Raising a lower bound with batches of operators: the π and unpaired electrons of the radical [CH]=NS with its H4–C–N–S dihedral at 45°

The radical CH₂NS (SMILES [CH]=NS), turned about its C–N bond so that the dihedral H4–C–N–S is 45° (from 0°). Bond lengths in Å: C–N 1.18; N–S 1.78. We keep 5 electrons in 4 delocalized ROHF/def2-SVP orbitals of the doublet, named by their main parts, and freeze the other 26. Filled in the mean field: 1 = π(C–N) + p(S), 2 = π(C–N) − p(S). Half filled: 3 = σ*(C–N–S). Empty: 4 = π*(C–N).

Let a_p and b_p remove an up and a down electron from orbital p, and E_pq = a_p†a_q + b_p†b_q. Then H = Σ h_pq E_pq + ½ Σ (pq|rs) (E_pq E_rs − δ_qr E_ps) is defined by these rounded integrals, with h_pq = h_qp and (pq|rs) = (qp|rs) = (rs|pq). Any others are set to zero. That can drop small repulsion integrals, apart from their mean field, which we add to h. With that and the rounding, this H is only a model of the active space. Energies are in millihartree.
h11 = −1878, h22 = −1558, h33 = −1509, h44 = −1474, h12 = −82, h13 = −19, h14 = 112, h23 = 3, h24 = 8, h34 = 2
(11|11) = 457, (11|22) = 309, (11|33) = 361, (11|44) = 462, (22|22) = 398, (22|33) = 256, (22|44) = 275, (33|33) = 440, (33|44) = 425, (44|44) = 540
(12|12) = 78, (13|13) = 14, (14|14) = 117, (23|23) = 9, (24|24) = 37, (34|34) = 25
(11|12) = 72, (11|13) = 13, (11|14) = −69, (11|24) = −7, (11|34) = −9, (22|12) = −56, (22|13) = 3, (22|14) = −18, (22|23) = 7, (22|24) = −32, (22|34) = −4, (33|12) = 68, (33|13) = −6, (33|14) = 20, (33|23) = −10, (33|24) = 36, (33|34) = 2, (44|12) = 109, (44|13) = 6, (44|14) = −21, (44|23) = −5, (44|24) = 32, (44|34) = −2
(12|14) = −4, (12|23) = −6, (12|24) = 26, (12|34) = −2, (13|14) = −17, (13|23) = 6, (13|24) = −8, (13|34) = 4, (14|23) = −9, (14|24) = 54, (14|34) = 6, (23|24) = −7, (23|34) = 4, (24|34) = 2

E₀ is the lowest energy of this finite-basis H for 5 electrons with total spin 1/2. ⟨H⟩ is linear in the moments γ_pq = ⟨E_pq⟩ and Γ(pq|rs) = ⟨E_pq E_rs⟩ − δ_qr γ_ps, the spin-free one- and two-electron reduced density matrices (RDMs). As H is real, we can take the state to be real, with γ_pq = γ_qp and Γ(pq|rs) = Γ(rs|pq) = Γ(qp|sr). Minimizing ⟨H⟩ over all values of the moments that meet a chosen set of necessary conditions is a semidefinite program, and gives a lower bound (the variational 2-RDM method, or bootstrap).

Our operators are the excitations E_pq, the triplet excitations M_pq = √6 b_p†a_q, the singlet pairs S_pq = b_q a_p + b_p a_q, the triplet pairs T_pq = √6 a_q a_p, the hole pairs S† and T†, and c_p = √2 a_p and c†. The square roots only clear fractions. Averaging a state over all directions of its spin leaves γ and Γ unchanged, so we always do so, for trial states too. Then γ and Γ determine the averages of our operators' products.

The N-representability conditions that we impose are:
- Sum rules, two for the number of electrons and one for the total spin: Σ γ_pp = 5, Σ_r Γ(pq|rr) = 4γ_pq and Σ Γ(pq|qp) = −4.
- Box bounds: 0 ≤ γ_pp ≤ 2, 0 ≤ Γ(pp|qq) ≤ 4, and any other γ is within ±1 and Γ within ±2.
- ⟨A†A⟩ ≥ 0 for each single operator A above.
- The square O†O has ⟨O†O⟩ ≥ 0 for every real combination O of the operators in a chosen basis, so that their moment matrix ⟨A†B⟩ is positive semidefinite. It has a block for each type of operator, and the constant 1 counts as type E. Complete blocks give the P (S, T), Q (S†, T†) and G (E, M) conditions.

This H is small enough to diagonalize, so we do that first. To make a trial state, we take the main kets of the exact lowest state, and optimize and round their amplitudes. This trial state, which we don't normalize, gives an upper bound. In its kets, pq creates the singlet pair a_p†b_q† + a_q†b_p†, pp creates a_p†b_p†, and a lone p creates a_p†.
ψ = 200|11 22 3⟩ − 26|22 44 3⟩ + 15|12 44 3⟩ − 10|11 44 3⟩ + 5|11 22 4⟩ − 5|13 22 4⟩ − 5|22 33 4⟩ − 3|11 23 4⟩ + 3|12 33 4⟩ − 2|11 33 4⟩ + 2|22 44 1⟩
Its energy is U ≈ −5261.160, and its correlation energy, counted from its first ket, is 26. The orbitals hold 1.95, 1.98, 1.00 and 0.06 electrons, each rounded separately. By the gap we mean U minus the lower bound, and by a gain or loss a rise or fall of the lower bound. We also solve with complete blocks beforehand, and use that bound and E₀ to judge our progress and decide when to stop.

We start with these operators in the basis:
Complete blocks: S, T
The bound is then −6060.

For a large molecule, one solve for each operator is too slow, so here we add batches of up to 5. A candidate is an operator or small group that would give its block a negative eigenvalue at the minimizer, and its square is that of the lowest eigenvector. In each round we shortlist up to 80 candidates, by cheap estimates that use ψ. Choices are made before rounding, and ties or very near ties are broken arbitrarily. Gains, losses and computed bounds follow from the rounded gaps, so a very small gain or loss shows as zero. Moments, matrix entries, weights and other diagnostics are each rounded from unrounded values, so they can disagree in the last digits, or show as zero when small. Numbers are computed in floating point unless they are called proved. Proved bounds are rounded outwards, and the windows between them come from the printed numbers, as do percentages. By the minimizer we mean the optimal moments, taken near their analytic centre if they aren't unique.

If a square averages to −v at the minimizer, forcing it up to zero should raise the bound by about kv²/2, where k is its stiffness. A new operator often gains more than that, since it allows other squares too. One extra solve gives the stiffness of every square: 1/k = gᵀ(∇²Φ)⁻¹g, where g is the gradient of that average with respect to the independent moments, and Φ = −μ Σ log det is the interior-point solver's barrier, summed over the blocks and scalar inequalities, at the central path's point with μ = gap/200.

Candidates can overlap, if they push the minimizer the same way. With C_ij = g_iᵀ(∇²Φ)⁻¹g_j, the overlap of two is C_ij/√(C_ii C_jj), and a batch's joint estimate is the maximum of w·v − wᵀCw/2 over weights w ≥ 0. We fill batches in several ways: by violation per operator, by estimate per operator, by whatever adds most to the joint estimate per operator, and by estimate within each of the two most promising blocks, if that gives a full batch that is new. To offset the factors √6, we divide the violations in blocks M, T and T† by 3 before comparing them. We then solve again for each batch and keep the best. The gains of single candidates and pairs are shown only for comparison, and the pairs are mostly those with the lowest and highest overlaps.

The dual solution is a certificate: it writes ⟨H⟩ as the bound plus nonnegative terms, such as weighted squares. A term's slack is its value in ψ, so the slacks add up to the gap and show where the bound, or ψ, falls short. In a tight certificate, an operator's square can therefore have a large weight only if the operator nearly annihilates ψ. A certificate's split into squares isn't unique, so squares that we quote in different places can come from different splits.

Round 1. The gap is 799.
Slack in each block or other part of the certificate, leaving out any that rounds to zero: box bounds 58, single operators 2, S 587, T 152.
Terms with most slack, taking at most one from each block: the square of S22 − 0.8 S12 − 0.32 S24 + 0.24 S11 + … with weight 57 has 315; the square of T34 − 0.92 T13 − 0.82 T23 − 0.17 T14 + … with weight 27 has 130.
The off-diagonal moments that lower the minimizer's energy most, relative to ψ, are Γ(12|44) = −1.00 (−0.05 in ψ; coefficient 218 in ⟨H⟩, counting every term with this moment), Γ(11|12) = −1.41 (−0.01 in ψ; coefficient 144 in ⟨H⟩) and Γ(12|22) = 1.41 (−0.02 in ψ; coefficient −112 in ⟨H⟩).
The candidates in any of the batches:
add | lowest eigenvector of the enlarged matrix | eigenvalue −v | eigenvector's square in ψ | k | kv²/2 | gain
E12, E21 | 0.7 E12 + 0.7 E21 | −2.0 | 0.06 | 320 | 640 | 239
M12, M21 | 0.7 M12 − 0.7 M21 | −6.0 | 0.10 | 40 | 720 | 240
M21, M22 | 0.7 M21 + 0.7 M22 | −5.7 | <0.01 | 63 | 1023 | 357
S11†, S22† | 0.7 S11† + 0.7 S22† | −4.0 | 0.07 | 130 | 1040 | 245
S12†, S22† | 0.7 S12† − 0.7 S22† | −3.8 | <0.01 | 290 | 2094 | 375
Some pairs of them:
one | other | overlap | gain from both
E12, E21 | S11†, S22† | 0.90 | 245
E12, E21 | S12†, S22† | 0.41 | 510
M12, M21 | S11†, S22† | 0.94 | 245
The batches:
filled by | candidates | sum of estimates | joint estimate | gain
most violated | S11†, S22†; E12, E21 | 1680 | 1063 | 245
highest estimates | S12†, S22†; M21, M22 | 3117 | 2105 | 375
best joint estimate | S12†, S22†; M12, M21 | 2814 | 2170 | 510
We keep M12, M21, S12† and S22†. Since M12 puts an electron into the nearly full π(C–N) + p(S), it nearly annihilates ψ, and its square averages to only 0.11 there. The new certificate has M12 in the square of M21 − 0.96 M12, with weight 14, and its cross terms with M12 supply all of the coefficient 78 of Γ(12|12) in ⟨H⟩.

Round 2. The gap is 289.3.
Terms with most slack: the square of T34 − 0.52 T13 − 0.42 T23 − 0.18 T14 + … with weight 42 has 65; the square of S14 − 0.63 S24 + 0.51 S22 − 0.48 S11 + … with weight 29 has 62; 20(2 + Γ(12|24)) has 39.
The candidates in any of the batches:
add | eigenvector | −v | in ψ | k | kv²/2 | gain
M22 | 0.7 M12 − 0.7 M22 + … | −2.9 | 0.01 | 8.5 | 36 | 34.9
M23 | 0.7 M23 + 0.6 M12 + 0.3 M21 | −1.7 | 0.05 | 4.5 | 6.5 | 7.6
M24 | 0.7 M24 − 0.7 M12 − 0.2 M21 | −2.1 | 0.07 | 32 | 71 | 52.3
S13† | 0.7 S13† − 0.7 S22† − 0.2 S12† | −1.1 | 0.02 | 10 | 6.1 | 9.2
S14† | 0.7 S14† + 0.7 S22† + 0.1 S12† | −1.4 | 0.01 | 93 | 91 | 52.5
S23† | 0.7 S23† − 0.7 S12† + 0.2 S22† | −1.1 | 0.01 | 31 | 19 | 16.2
S24† | 0.7 S24† + 0.7 S12† − 0.1 S22† | −1.1 | 0.01 | 110 | 67 | 66.7
S44† | S12† − 0.2 S44† − 0.1 S22† | −0.070 | 0.26 | 110 | 0.3 | 3.1
T12†, T24† | 0.7 T24† + 0.7 T12† | −2.2 | <0.01 | 61 | 148 | 53.1
Some pairs of them:
one | other | overlap | gain from both
M23 | S13† | 0.93 | 13.7
M23 | S14† | −0.19 | 65.7
M24 | S14† | 0.86 | 66.2
S13† | S14† | −0.20 | 65.3
The batches:
filled by | candidates | sum of estimates | joint estimate | gain
most violated | S14†; S24†; S13†; S23†; M22 | 219.1 | 169 | 130.3
highest estimates | S14†; T12†, T24†; M24; S24† | 377 | 182 | 111.3
best joint estimate | S14†; S24†; T12†, T24†; M23 | 312.5 | 207 | 122.4
block S† only | S14†; S24†; S23†; S13†; S44† | 183.4 | 169 | 144.3
We keep S13†, S14†, S23†, S24† and S44†.

Round 3. The gap is 145.0.
Slack by part: single operators 2, M 3, S 71, S† 5, T 64.
Off the diagonal, the energy is lowered most by Γ(12|33) = −0.42 (−0.03 in ψ; coefficient 136 in ⟨H⟩), Γ(11|14) = 0.35 (0.02 in ψ; coefficient −138 in ⟨H⟩), Γ(14|14) = −0.51 (−0.25 in ψ; coefficient 117 in ⟨H⟩) and Γ(12|44) = −0.19 (−0.05 in ψ; coefficient 218 in ⟨H⟩).
The candidates in any of the batches:
add | eigenvector | −v | in ψ | k | kv²/2 | gain
M13 | 0.7 M13 + 0.6 M21 − 0.4 M12 | −1.3 | 0.08 | 5.4 | 4.6 | 8.1
M14 | 0.7 M14 − 0.6 M21 + 0.5 M12 | −0.59 | 0.11 | 17 | 3.0 | 8.1
M22 | 0.8 M12 − 0.5 M22 − 0.3 M21 | −0.31 | 0.035 | 38 | 1.8 | 5.2
M31 | 0.7 M21 − 0.5 M31 − 0.4 M12 | −1.7 | 0.89 | 5.6 | 8.1 | 7.9
S11† | 0.7 S11† − 0.4 S23† − 0.3 S14† + 0.3 S24† + … | −1.3 | 0.01 | 18 | 15 | 24.5
S33† | 0.7 S33† − 0.5 S23† − 0.5 S13† + 0.1 S22† + … | −1.8 | 0.01 | 20 | 32 | 16.9
S34† | 0.6 S34† − 0.4 S24† − 0.4 S14† + 0.3 S13† + … | −0.75 | 0.31 | 77 | 22 | 18.8
T12†, T24† | 0.7 T24† + 0.7 T12† | −0.74 | 0.001 | 24 | 6.6 | 5.6
Some pairs of them:
one | other | overlap | gain from both
M13 | S11† | 0.73 | 25.0
M22 | S33† | −0.48 | 28.0
M31 | S33† | 0.47 | 17.1
S33† | S34† | 0.71 | 21.6
The batches:
filled by | candidates | sum of estimates | joint estimate | gain
most violated | S33†; S11†; S34†; M31; M13 | 81.7 | 42 | 48.8
highest estimates | S33†; S34†; S11†; M31; M13 | 81.7 | 42 | 48.8
best joint estimate | S33†; M22; T12†, T24†; M14 | 43.4 | 77 | 46.4
We keep M13, M31, S11†, S33† and S34†.

Round 4. The gap is 96.2.
Off the diagonal, the energy is lowered most by Γ(12|44) = −0.41 (−0.05 in ψ; coefficient 218 in ⟨H⟩), Γ(11|12) = −0.34 (−0.01 in ψ; coefficient 144 in ⟨H⟩) and Γ(12|33) = −0.34 (−0.03 in ψ; coefficient 136 in ⟨H⟩).
The candidates in any of the batches:
add | eigenvector | −v | in ψ | k | kv²/2 | gain
E14, E22, E33 | 0.7 E14 + 0.6 E33 − 0.4 E22 | −0.71 | 0.035 | 160 | 40 | 21.5
E21, E24 | 0.7 E21 + 0.7 E24 | −0.50 | 0.023 | 220 | 28 | 19.4
M11 | 0.7 M11 − 0.7 M21 + … | −0.86 | 0.003 | 20 | 7.4 | 9.2
M14 | 0.7 M14 + 0.6 M12 − 0.4 M13 + 0.3 M21 + … | −0.25 | 0.10 | 44 | 1.4 | 1.5
M22 | 0.7 M12 − 0.7 M22 + 0.05 M13 − 0.04 M21 + … | −0.73 | 0.012 | 23 | 6.1 | 8.4
M24 | 0.7 M24 − 0.5 M13 + 0.5 M21 + … | −0.62 | 0.048 | 67 | 13 | 12.0
T12†, T24† | 0.7 T12† + 0.7 T24† | −1.3 | <0.01 | 65 | 55 | 28.8
Some pairs of them:
one | other | overlap | gain from both
E14, E22, E33 | T12†, T24† | 0.81 | 28.8
E21, E24 | M14 | −0.43 | 31.5
E21, E24 | T12†, T24† | 0.81 | 28.8
M11 | M22 | 0.93 | 9.3
The batches:
filled by | candidates | sum of estimates | joint estimate | gain
most violated | M11; E21, E24; M22; M24 | 54.5 | 43 | 76.3
highest estimates | T12†, T24†; E14, E22, E33 | 95 | 54 | 28.8
best joint estimate | T12†, T24†; M14; M24; M22 | 75.5 | 82 | 76.5
We keep M14, M22, M24, T12† and T24†. Since M14 puts an electron into the nearly full π(C–N) + p(S), it nearly annihilates ψ, and its square averages to only 0.14 there. The new certificate has M14 in the square of M12 − 0.87 M22 + 0.82 M14 − 0.2 M24 + …, with weight 38.

Round 5. The gap is 19.66.
Terms with most slack: the square of T24 − 0.77 T14 + 0.28 T13 − 0.1 T23 + … with weight 12 has 6; the square of M12 + 0.83 M14 − 0.74 M22 − 0.27 M13 + … with weight 33 has 3.8; the square of S44 + 0.23 S11 − 0.2 S14 + 0.17 S12 + … with weight 74 has 3.1.
The candidates in any of the batches:
add | eigenvector | −v | in ψ | k | kv²/2 | gain
E14, E23 | 0.7 E23 − 0.7 E14 | −0.40 | 0.028 | 270 | 22 | 4.56
E21, E34 | 0.7 E34 + 0.7 E21 | −0.43 | 0.035 | 250 | 23 | 4.87
E24, E34 | 0.7 E34 + 0.7 E24 | −0.013 | 0.025 | 270 | 0.02 | 0.03
M11 | 0.7 M11 − 0.6 M24 + 0.2 M12 + 0.2 M14 + … | −0.25 | 0.017 | 160 | 5.0 | 7.59
M23 | 0.8 M23 − 0.6 M14 + 0.2 M24 − 0.2 M12 + … | −0.37 | 0.038 | 190 | 13 | 6.25
M34 | 0.7 M21 + 0.6 M34 + 0.2 M12 − 0.1 M22 + … | −0.39 | 0.041 | 240 | 18 | 5.41
M41 | 0.7 M14 + 0.4 M24 + 0.4 M12 − 0.2 M41 + … | −0.22 | 0.10 | 220 | 5.3 | 6.60
M43 | 0.7 M12 + 0.4 M14 + 0.4 M21 + 0.1 M43 + … | −0.050 | 0.083 | 1400 | 1.8 | 2.46
M44 | 0.7 M44 − 0.5 M21 − 0.4 M12 − 0.2 M14 + … | −0.12 | 0.012 | 190 | 1.4 | 1.85
T13† | 0.7 T24† + 0.7 T13† + 0.03 T12† | −0.87 | 0.038 | 83 | 31 | 5.58
Some pairs of them:
one | other | overlap | gain from both
E14, E23 | T13† | 0.93 | 5.58
E21, E34 | T13† | 0.93 | 5.58
E24, E34 | M23 | −0.33 | 6.74
E24, E34 | T13† | −0.28 | 5.58
The batches:
filled by | candidates | sum of estimates | joint estimate | gain
most violated | T13†; E21, E34; E14, E23 | 76 | 31 | 5.58
highest estimates | T13†; M34; M23; E21, E34 | 85 | 33 | 7.37
best joint estimate | T13†; E24, E34; M34; M44 | 50.42 | 36 | 9.21
block M only | M34; M23; M41; M11; M43 | 43.1 | 29 | 17.05
We keep M11, M23, M34, M41 and M43. To see why M24 and M41 go together, note that M24|12 44 3⟩ = M41|11 22 3⟩. These kets have amplitudes 15 and 200 in ψ, so they cancel in M24 − 0.075 M41. Its square averages to 0.016 in ψ, against 0.049 for M24 alone.

Round 6. The gap is 2.613.
Off the diagonal, the energy is lowered most by Γ(14|23) = 0.16 (0.02 in ψ; coefficient −18 in ⟨H⟩), Γ(14|14) = −0.271 (−0.251 in ψ; coefficient 117 in ⟨H⟩), Γ(12|33) = −0.044 (−0.029 in ψ; coefficient 136 in ⟨H⟩) and Γ(11|14) = 0.037 (0.023 in ψ; coefficient −138 in ⟨H⟩).
The candidates in any of the batches:
add | eigenvector | −v | in ψ | k | kv²/2 | gain
M32 | 0.7 M24 + 0.6 M23 − 0.4 M13 + 0.023 M32 + … | −0.0010 | 0.0061 | 18000 | 0.009 | 0.030
M33 | 0.7 M24 + 0.5 M23 − 0.3 M13 − 0.07 M33 + … | −0.0091 | 0.029 | 1600 | 0.066 | 0.167
M33, M42 | 0.7 M24 + 0.6 M14 − 0.2 M13 − 0.1 M41 + … | −0.047 | 0.016 | 990 | 1.1 | 1.763
M42 | 0.8 M24 + 0.6 M14 − 0.2 M13 − 0.09 M42 + … | −0.025 | 0.0072 | 1200 | 0.38 | 0.468
M44 | 0.7 M44 − 0.4 M21 − 0.4 M24 − 0.3 M23 + … | −0.030 | 0.0032 | 410 | 0.18 | 0.437
T14† | 0.7 T14† − 0.5 T12† − 0.5 T24† | −0.029 | 0.0008 | 400 | 0.17 | 0.281
T34† | T12† + 0.1 T24† + 0.09 T34† | −0.021 | 0.023 | 190 | 0.042 | 0.142
Some pairs of them:
one | other | overlap | gain from both
M32 | T14† | −0.38 | 0.322
M32 | T34† | 0.58 | 0.150
M33, M42 | T14† | 0.58 | 1.792
M42 | T14† | 0.60 | 0.485
The batches:
filled by | candidates | sum of estimates | joint estimate | gain
most violated | M44; T14†; M42; T34†; M33 | 0.838 | 0.45 | 1.938
highest estimates | M33, M42; M44; T14†; T34† | 1.492 | 1.1 | 1.938
best joint estimate | M33, M42; M44; M32; T14† | 1.459 | 1.1 | 2.152
We keep M32, M33, M42, M44 and T14†. The new certificate has M42 in the square of M14 + 0.66 M24 − 0.41 M11 − 0.11 M42 + …, with weight 67, and its cross terms with M42 supply 44 of the coefficient 108 of Γ(14|24) in ⟨H⟩.

With 29 operators added, the bound is −5261.621 and the gap is 0.461. We stop here, because little is left to gain in this way.

To judge what completing one block would gain, we can add up kv²/2 over the negative eigenvectors that it would have at the last minimizer:
block | lowest eigenvalue | Σ kv²/2 | gain
E | −0.010 | 0.045 | 0.046
T† | −0.0021 | 0.004 | 0.029
Completing every block, which gives all of P, Q and G, would leave a gap of 0.407. Adding the T1 and T2 conditions as well, ⟨O†O + OO†⟩ ≥ 0 for every cubic O, would leave 0.087.

The sum-of-squares certificate for the conditions that we chose, rounded to rational numbers and verified in exact arithmetic, proves E₀ ≥ −5261.621. These are some of its main squares:
weight | operator | slack
176 | S14† − 0.36 S11† − 0.35 S12† + 0.32 S24† + … | 0.012
90 | M14 − 0.37 M22 + 0.24 M44 − 0.19 M21 + … | 0.131
76 | M24 − 0.38 M11 + 0.35 M21 − 0.09 M12 + … | 0.086
42 | S11† − 0.65 S12† − 0.19 S24† + 0.08 S44† + … | 0.004
20 | S14 + 0.86 S44 + 0.61 S24 + 0.38 S33 + … | 0.042
18 | M11 − 0.8 M21 + 0.55 M12 − 0.53 M22 + … | 0.037
The operator M11 − 1.7 M21 puts an electron into the combination of orbitals φ1 − 1.7φ2 (where φ_p is orbital p), which already holds 2.00 electrons. So its square averages to only 0.00089 in ψ, against 0.038 for M11 alone.

With the trial state, we have proved −5261.621 ≤ E₀ ≤ −5261.159, a window of 0.462, or 1.8% of ψ's correlation energy. Our earlier diagonalization gave E₀ ≈ −5261.246, so the lower bound is off by 0.375 and the upper by 0.087.